He⁺ in a harmonic wire, m = 2, odd in z: a moment bootstrap for the energy, and which identities to add

An electron moves at distance r from a charge 2 fixed at the origin, and at distance ρ from the z axis. A harmonic trap centred on the origin has frequency 0 along z and 0.8 across. E is the lowest level with angular momentum 2 about the z axis that is odd in z. In atomic units
  H = −∇²/2 + V, with V = 8ρ²/25 − 2/r.
A large variational calculation gives E ≈ 1.85310 (computed), and the continuum for this symmetry starts at 2.4. The task is to prove a lower bound without a basis set.

The configurations are 0 ≤ ρ ≤ r. The lowest state is unique and has no nodes beyond those that its symmetry forces, so it is χ times a function of r and ρ, where χ = (x + iy)²z. As ∇²χ = 0, ∇²(χf) = χΔf, where Δf = ∇²f + 2∇χ·∇f/χ. Then
  |∇r|² = 1, |∇ρ|² = 1, ∇r·∇ρ = ρ/r, Δr = 8/r, Δρ = 5/ρ.

Let ψ be the lowest state, ⟨X⟩ the mean of X with weight |ψ|², and g = ∇ ln(ψ/χ). For any function f, ⟨f(H − E)⟩ = 0, which after integrating by parts reads
  ⟨f|g|²/2 + f(V − E) − Δf/4⟩ = 0.
For any vector field Y, integrating by parts gives
  ⟨Y·g + div Y/2⟩ = 0,
where div includes the weight |χ|², so that div(h∇v) = ∇h·∇v + hΔv. Here Y and ∇f must stay bounded near the charges, have no jumps, and grow at most like a power, so that no boundary term is left. The bootstrap keeps a few of these identities, forgets that they come from a wave function, and allows any probability distribution of the configuration and of g that satisfies them. The bound is the lowest energy of any allowed distribution. An identity that this distribution already satisfies can't improve it alone. One that it violates may not either, if other distributions tie with it. To prove a bound, add the identities with multipliers, so that f and Y become sums, and κ multiplies the virial theorem, ⟨|g|²/2 − V′/2⟩ = 0, where V′ is the derivative of V with respect to a dilation, which multiplies each term by its degree in length. Completing the square in g gives
  ⟨f(V − E) − κV′/2 − Δf/4 + div Y/2 − |Y|²/(2(f + κ))⟩ ≤ 0, provided that f ≥ 0 and f + κ ≥ 0.
So if the function in these brackets is nowhere negative with E₀ in place of E, then (E − E₀)⟨f⟩ ≥ 0, and E ≥ E₀. “Proved” means that this was verified rigorously for all configurations by Bernstein subdivision. Proved bounds are rounded down, and the gaps and their percentages come from the bounds and E as printed. Limits are for ε → 0⁺, and a vanishing probability can still add to a mean that is large there. The distributions are rounded, so they meet even the kept identities only to within about 3% of their terms.

Each round scans a list of 17 simple identities for single additions, taking each f with its matching Y. It also looks for groups, by adding all the identities up to some degree and, if they gain, dropping the least useful in turn. It sets aside additions that gain too little, are numerically doubtful, or would bring more than 6 new identities or 17 in all. Of the rest it keeps the one with the largest estimate of ln(old gap/new gap)/(n + 1), even if another has a better bound. Here n is the number of identities added, and the gap is to the computed E. Any other additions shown are picked afterwards, and only if their bounds are worse and don't nearly tie. The tests on the distributions also come afterwards, and play no part in the choice.

Start with (1) and (2):
  (1) f = 1: ⟨|g|²⟩/2 + 8⟨ρ²⟩/25 − 2⟨1/r⟩ − E = 0.
  (2) Y = ∇r: ⟨∇r·g⟩ + 4⟨1/r⟩ = 0.
With f = 1 and Y = 0.5∇r, E ≥ −0.13 is proved, which leaves a gap of 2.0 to the computed E.
The allowed distribution with the lowest energy is about this one (computed), which no wave function has:
  probability 0.75 at r = 1/ε, ρ = 0 (far away, along the axis), with g = −0.5∇r
  probability 0.25 at r = 2, ρ = 0 (along the axis), with g = −0.5∇r

Round 1. Some of the candidate identities, tested on this distribution with E = −0.13:
  (3) The virial theorem, from ⟨[H, G]⟩ = 0 for the generator G of dilations: ⟨|g|²⟩/2 − ⟨1/r⟩ − 8⟨ρ²⟩/25 = 0.
    Here the left side is 0.125 − 0.125 + 0 ≈ 0.000.
  (4) f = r³: ⟨r³|g|²⟩/2 − 15⟨r⟩/2 − 2⟨r²⟩ + 8⟨r³ρ²⟩/25 − E⟨r³⟩ = 0.
    Here the left side tends to +∞.
  (5) Y = r³∇r: ⟨r³∇r·g⟩ + 11⟨r²⟩/2 = 0.
    Here the left side tends to −∞.
  (6) f = r: ⟨r|g|²⟩/2 − 2⟨1/r⟩ − 2 + 8⟨rρ²⟩/25 − E⟨r⟩ = 0.
    Here the left side tends to +∞.
  (7) Y = r∇r: ⟨r∇r·g⟩ + 9/2 = 0.
    Here the left side tends to −∞.
  (8) Y = ρ∇ρ: ⟨ρ∇ρ·g⟩ + 3 = 0.
    Here the left side is 0 + 3.00 ≈ 3.00.
Adding identities to those kept so far would give (computed):
  (3): no gain (meaning under about 1% of what is left to gain)
  (4) and (5): no gain
  (6) and (7): no gain
  (8): E ≥ 1.65
Keep (8). With f = 1 and Y = 0.64∇r + 0.62ρ∇ρ, E ≥ 1.651 is proved, which leaves a gap of 0.20.
The allowed distribution with the lowest energy is about this one (computed), which no wave function has:
  probability 0.81 at r = 1.99, ρ = 1.99 (perpendicular to the axis), with g = −0.64∇r − 1.23∇ρ
  probability 0.19 at r = 1/ε, ρ = 0 (far away, along the axis), with g = −0.64∇r

Round 2. Some of the candidate identities, tested on this distribution with E = 1.651:
  (9) f = rρ²: ⟨rρ²|g|²⟩/2 − 3⟨r⟩ − 3⟨ρ²/r⟩ − 2⟨ρ²⟩ + 8⟨rρ⁴⟩/25 − E⟨rρ²⟩ = 0.
    Here the left side tends to −∞.
  (10) Y = rρ²∇r: ⟨rρ²∇r·g⟩ + 11⟨ρ²⟩/2 = 0.
    Here the left side is −11.9 + 17.6 ≈ 5.7.
  (3) as above.
    Here the left side is 1.46 − 0.41 − 1.03 ≈ 0.02.
  (4) as above.
    Here the left side tends to −∞.
  (5) as above.
    Here the left side tends to −∞.
  (6) as above.
    Here the left side tends to −∞.
  (7) as above.
    Here the left side tends to −∞.
  (11) f = ρ²: ⟨ρ²|g|²⟩/2 − 3 − 2⟨ρ²/r⟩ + 8⟨ρ⁴⟩/25 − E⟨ρ²⟩ = 0.
    Here the left side is 5.61 − 3.00 − 3.22 + 4.06 − 5.30 ≈ −1.85.
  (12) Y = ρ²∇r: ⟨ρ²∇r·g⟩ + 5⟨ρ²/r⟩ = 0.
    Here the left side is −6.00 + 8.06 ≈ 2.06.
Adding identities to those kept so far would give (computed):
  (9) and (10): no gain
  (3): no gain
  (4) and (5): no gain
  (6) and (7): no gain
  (11) and (12): E ≥ 1.781
Keep (11) and (12). Leaving one of them out would give, for example (computed):
  (11) alone: no gain
With f = 1 + 0.037ρ² and Y = (0.5 + 0.11ρ²)∇r + 0.675ρ∇ρ, E ≥ 1.779 is proved, which leaves a gap of 0.074.
The allowed distribution with the lowest energy is about this one (computed), which no wave function has:
  probability 0.57 at r = 2.23, ρ = 2.23 (perpendicular to the axis), with g = −0.884∇r − 1.27∇ρ
  probability 0.43 at r = 1/ε + 1, ρ = 1 (far away, along the axis), with g = −0.588∇r − 0.651∇ρ
  probability 0.11ε at r = ε, ρ = 0 (at the origin, along the axis), with g = −0.5∇r

Round 3. Some of the candidate identities, tested on this distribution with E = 1.779:
  (6) as above.
    Here the left side tends to −∞.
  (7) as above.
    Here the left side tends to −∞.
  (3) as above.
    Here the left side is 1.49 − 0.37 − 1.04 ≈ 0.08.
  (13) f = r²: ⟨r²|g|²⟩/2 − 9/2 − 2⟨r⟩ + 8⟨r²ρ²⟩/25 − E⟨r²⟩ = 0.
    Here the left side tends to −∞.
  (14) Y = r²∇r: ⟨r²∇r·g⟩ + 5⟨r⟩ = 0.
    Here the left side tends to −∞.
  (15) Y = rρ∇ρ: ⟨rρ∇ρ·g⟩ + 3⟨r⟩ + ⟨ρ²/r⟩/2 = 0.
    Here the left side tends to +∞.
  (16) Y = ρ³∇ρ: ⟨ρ³∇ρ·g⟩ + 4⟨ρ²⟩ = 0.
    Here the left side is −13.9 + 13.1 ≈ −0.8.
Adding identities to those kept so far would give (computed):
  (13) and (14): no gain
  (3): E ≥ 1.782
  (6) and (7): no gain
  (3), (6), (7) and (15): E ≥ 1.849
  (16): E ≥ 1.791
Keep (3), (6), (7) and (15). Leaving one of them out would give, for example (computed):
  (3), (6) and (7) alone: E ≥ 1.782
  (6), (7) and (15) alone: E ≥ 1.846
With f = 1 + 0.55r, Y = (0.8203 + 0.577r)∇r + (0.199ρ + 0.44rρ)∇ρ and κ = 0.14, E ≥ 1.8492 is proved, which leaves a gap of 0.0039.

Round 4. Adding identities to those kept so far would give (computed):
  (13) and (14): no gain
  (4) and (5): no gain
  (9) and (10): E ≥ 1.8508
Keep (9) and (10). Leaving one of them out would give, for example (computed):
  (9) alone: E ≥ 1.8495
With f = 1 + 0.6368r + 0.02384ρ² + 0.001rρ², Y = (0.874 + 0.5717r + 0.016ρ² + 0.025rρ²)∇r + (0.306ρ + 0.48rρ)∇ρ and κ = 0.2, E ≥ 1.8506 is proved, which leaves a gap of 0.0025.
The allowed distribution with the lowest energy is left out, because once rounded it would make an addition that gains look useless.

Round 5. Some of the candidate identities:
  (17) Y = r²ρ∇ρ: ⟨r²ρ∇ρ·g⟩ + 3⟨r²⟩ + ⟨ρ²⟩ = 0.
Adding identities to those kept so far would give (computed):
  (16): E ≥ 1.85083
  (4) and (5): no gain
  (13) and (14): no gain
  (13) and (17): E ≥ 1.85139
Keep (13) and (17). Leaving one of them out would give, for example (computed):
  (13) alone: no gain
With f = 1 + 0.4625r + 0.0027r² + 0.0128ρ² + 0.00004rρ², Y = (0.76991 + 0.477r + 0.014ρ² + 0.01rρ²)∇r + (0.3079ρ + 0.365rρ + 0.0017r²ρ)∇ρ and κ = 0.15, E ≥ 1.85133 is proved, which leaves a gap of 0.0018.
One more round was tried, but did not end in a better proved bound.

With 13 identities, the gap is 0.089% of the first one, and 0.32% of the binding energy.